23 particles with the Gaussian core exp(−4r²) in a periodic 3D cell

23 identical classical particles lie in a periodic cell of volume 23, which is a cube. They and their images interact by v(r) = exp(−4r²). Enclose e₀, the least value of the energy per particle e.

Bounds are rounded outwards (lower ones down, upper ones up). Gaps come from the printed bounds.

The edges are 2.844, 2.844, 2.844, and the wave exp(2πik·x) with indices (n₁ n₂ n₃) has k² = q/8.088, where q = n₁² + n₂² + n₃². Take Ewald's split v = s + w with s = v and w = 0, as this Gaussian is narrow, and let a hat denote the Fourier transform. Then e = b + ½ Σ s(r) + ½ Σ m ŵ(k). The first sum is over a particle's partners and images, averaged over particles, and the second over k ≠ 0, with m = |Σ exp(2πik·x)|²/529. The constant is b = [ŵ(0) − w(0)]/2 = 0. Both sums are nonnegative, so e₀ ≥ 0.

A Bravais lattice fits if its reciprocal basis has integer indices with determinant ±23. The best found are:
basis | q | first three r (partners) | ½ Σ s | e, at most
(2 −1 −2) (2 2 −1) (1 0 3) | 9, 9, 10 | 0.997 (2), 1.064 (2), 1.166 (2) | 0.043944 | 0.04395
(2 −1 −1) (1 0 3) (1 3 1) | 6, 10, 11 | 0.95 (2), 0.974 (2), 1.085 (2) | 0.0630 | 0.0630
(1 −1 −2) (2 −1 2) (1 3 −1) | 6, 9, 11 | 0.9 (2), 1.005 (2), 1.126 (2) | 0.0679 | 0.0679
(1 2 1) (2 −1 −2) (3 −1 2) | 6, 9, 14 | 0.874 (2), 1.071 (2), 1.085 (2) | 0.0700 | 0.0700
The best of 304 numerical descents is lower by 0.00062. A particle's nearest partners average 0.26 at 0.98–1.00, 0.17 at 1.01, 7.22 at 1.02–1.14, 1.91 at 1.16–1.20, 1.74 at 1.22–1.26 and 0.26 at 1.29–1.30, and its verified energy gives e₀ ≤ 0.04333.

Following Delsarte and Yudin, move a function g(x) = Σ g_k cos(2πk·x)/23 from the first sum to the second. Both stay nonnegative if g lies below s summed over images and g_k ≥ −ŵ(k), and the bound rises by [g₀ − g(0)]/2. Linear programs find g, and Taylor bounds on boxes prove the inequality. Gaps are relative to the 0.0433 between b and the upper bound. The relaxed (dual) optimum can give an unused wave an impossible m ≤ −0.002, and the first with k² < 5.5 is named.
q up to | waves | lower bound | gap | violated | seconds
2 | 18 | 0.0027 | 94% | m(1 1 1) = −0.65 | 0.1
5 | 56 | 0.0284 | 34% | m(2 1 1) = −0.12 | 0.2
9 | 122 | 0.03640 | 16% | m(3 2 2) = −0.20 | 0.4
19 | 364 | 0.03787 | 13% | m(3 3 2) = −0.067 | 0.9
29 | 690 | 0.03824 | 12% | m(5 2 2) = −0.077 | 1.4
38 | 1020 | 0.03831 | 12% | m(4 4 3) = −0.057 | 1.6
So 0.03831 ≤ e₀ ≤ 0.04333.

Some waves of the best certificate, with m averaged over those related by symmetry (uncertified; 0 means zero within the solvers' tolerance):
indices | number | q | k | g_k | m, relaxed | m, trial
(1 0 0) | 6 | 1 | 0.352 | 0.175 | 0 | 2×10⁻⁵
(1 1 0) | 12 | 2 | 0.497 | 0.111 | 0 | 0.0002
(1 1 1) | 8 | 3 | 0.609 | 0.0689 | 0 | 2×10⁻⁵
(2 0 0) | 6 | 4 | 0.703 | 0.0391 | 0 | 0.0001
(2 1 0) | 24 | 5 | 0.786 | 0.0222 | 0 | 0.0013
(2 1 1) | 24 | 6 | 0.861 | 0.0110 | 0 | 0.0016
(2 2 0) | 12 | 8 | 0.995 | 0.0012 | 0 | 0.051
(2 2 1) | 24 | 9 | 1.055 | 0 | 0.099 | 0.10
(3 0 0) | 6 | 9 | 1.055 | 0 | 0.035 | 0.072
(3 1 0) | 24 | 10 | 1.112 | 0 | 0.13 | 0.082
(3 1 1) | 24 | 11 | 1.166 | 0 | 0.16 | 0.16
(2 2 2) | 8 | 12 | 1.218 | 0 | 0.30 | 0.11
(3 2 0) | 24 | 13 | 1.268 | 0 | 0.078 | 0.030
(3 2 1) | 48 | 14 | 1.316 | 0 | 0.0014 | 0.039
Over all waves, and from unrounded values, the trial's ½ Σ (ŵ + g_k) m is 32% of the gap, with 7% from (2 2 0), and its pairs' s − g is the rest.

The infinite fcc crystal has e = 0.03898. That lies within the enclosure, so no frustration is proved.